Zero-point isotope shift between ⁷⁵As¹²⁸Te and ⁷⁵As¹³⁰Te

The ²Π state of ⁷⁵As¹²⁸Te, not rotating and with electron spin ignored, is modelled in cm⁻¹ on the whole line by

H = −0.9134136 d²/dx² + V, V = 27250y² + 1900y³ − 900y⁴ − 1400y⁵, y = 1 − e⁻ˣ < 1.

Here x = 1.6(r − 2.378) for a bond length r in Å, and the reduced mass 47.24643 u gives the kinetic coefficient K = 0.9134136. V was fitted to CCSD(T)/def2-TZVPP energies from 2.16 to 2.65 Å (rms error 1 cm⁻¹ about its unrounded minimum) and made to keep a single well outside that range; the rounded numbers define H.

For ⁷⁵As¹³⁰Te (reduced mass 47.51689 u) V is the same and K = 0.9082145. With E(K) the lowest eigenvalue, bound Δ = E(0.9134136) − E(0.9082145), and the rms spread of r in ⁷⁵As¹²⁸Te. All claims are about this model, not about experiment.

Bounds, including derived ones and any figure marked "at least", are rounded outwards (lower ones down, upper ones up). Percentages of Δ come from the printed bounds, and ⟨V⟩ is the printed upper bound less the kinetic energy.

Sturm's theorem gives V ≥ 25848(y + 0.00032)² − 0.052, a Morse curve, so at each K used below

E(K) ≥ 1.00032√(25848K) − K/4 − 0.052.

This is 153.42 for ⁷⁵As¹²⁸Te and 152.98 for ⁷⁵As¹³⁰Te. The state exp(−px − be⁻ˣ) has kinetic energy Kp/2. For ⁷⁵As¹²⁸Te, p = 172.25 and b = 172.7 give 78.66775 and ⟨V⟩ ≈ 78.86226, so E ≤ 157.53001, with energy variance 0.5291. For ⁷⁵As¹³⁰Te, p = 172.65 and b = 173.1 give 78.40162 and ⟨V⟩ ≈ 78.68010, so E ≤ 157.08172, with energy variance 0.5144. From V ≥ 25800y², the next levels are at least 458.4 and 457.1. Temple's inequality subtracts 0.5291/300.87 and 0.5144/300.02, leaving the lower bounds 157.52824 and 157.07999.

Subtracting gives −3.7 ≤ Δ ≤ 4.6 with the Morse bound, which does not even fix the sign. But H is linear in K, so E(K) is concave, and the slope Δ/0.0051991 lies between those of chords reaching a distance h further out on either side, to fictitious masses. Errors in E are then multiplied by 0.0051991/h, while curvature costs more as h grows. With h = 0.5, the Morse formula gives E(1.4134136) ≥ 190.79 and E(0.4082145) ≥ 102.59, so

(190.79 − 157.53001)/0.5 ≤ Δ/0.0051991 ≤ (157.08172 − 102.59)/0.5, or 0.34 ≤ Δ ≤ 0.57.

The table repeats this with three grades of bound on E, each also calculated at the fictitious masses. The last multiplies the trial state by a sextic in y (6 ms per mass), which gives [157.5294541, 157.5294542] and [157.0811650, 157.0811651] for the two real ones.

Δ from | Morse | Temple | Temple, 7 functions
subtraction | [−3.7, 4.6] | [0.4465, 0.4501] | [0.4482890, 0.4482892]
h = 0.5 | [0.34, 0.57] | [0.39, 0.54] | [0.39, 0.54]
h = 0.1 | [0.21, 0.67] | [0.435, 0.463] | [0.435, 0.463]
h = 0.04 | [−0.2, 1.0] | [0.442, 0.455] | [0.442, 0.455]
h = 0.009 | [−2.0, 2.9] | [0.4455, 0.4511] | [0.4465, 0.4501]
h = 0.002 | [−11, 12] | [0.442, 0.454] | [0.4474, 0.4492]

With the Morse bound, chords at h = 0.5 narrow the width from 1850% of Δ to 51%. With Temple's, subtraction (0.80% of Δ) beats the best chords (1.2%, at h = 0.009). With 7 functions, subtraction (4.5×10⁻⁵% of Δ) beats the best chords (0.40%, at h = 0.002). The table's best ends give 0.4482890 ≤ Δ ≤ 0.4482892 cm⁻¹. The harmonic rule √27250·(√0.9134136 − √0.9082145) = 0.4496421 is too high by at least 0.0013; less the Morse term 0.0051991/4 it is 0.4483423, too high by at least 5.3×10⁻⁵.

The slope dE/dK is ⟨−d²/dx²⟩. Chords to K = 0.9134136 ± 0.0009, with 11 functions, put it between 86.079 and 86.123, so Heisenberg's inequality gives Var x ≥ 1/(4·86.123). In the other direction, the sum rule Σₙ(Eₙ − E₀)|x₀ₙ|² = 0.9134136 gives Var x ≤ 0.9134136/(E₁ − E₀). From V ≥ 25900(y + 0.002)² − 2, E₂ ≥ 762, and Lehmann's method with 10 functions proves E₁ − E₀ ≥ 313.79. Dividing by the scale 1.6 Å⁻¹, the rms spread of r in ⁷⁵As¹²⁸Te lies in [3.3673, 3.3721] pm. A grid solution has 3.3699 pm, with 0.25% of the sum rule beyond n = 1 (both uncertified). The harmonic value 3.36272 pm is too low by at least 0.0045 pm.

Gaps and ratios use the printed bounds unless stated. Intermediate decimals and uncertified values are each rounded from full precision, but the Morse term is subtracted from the harmonic rule as printed.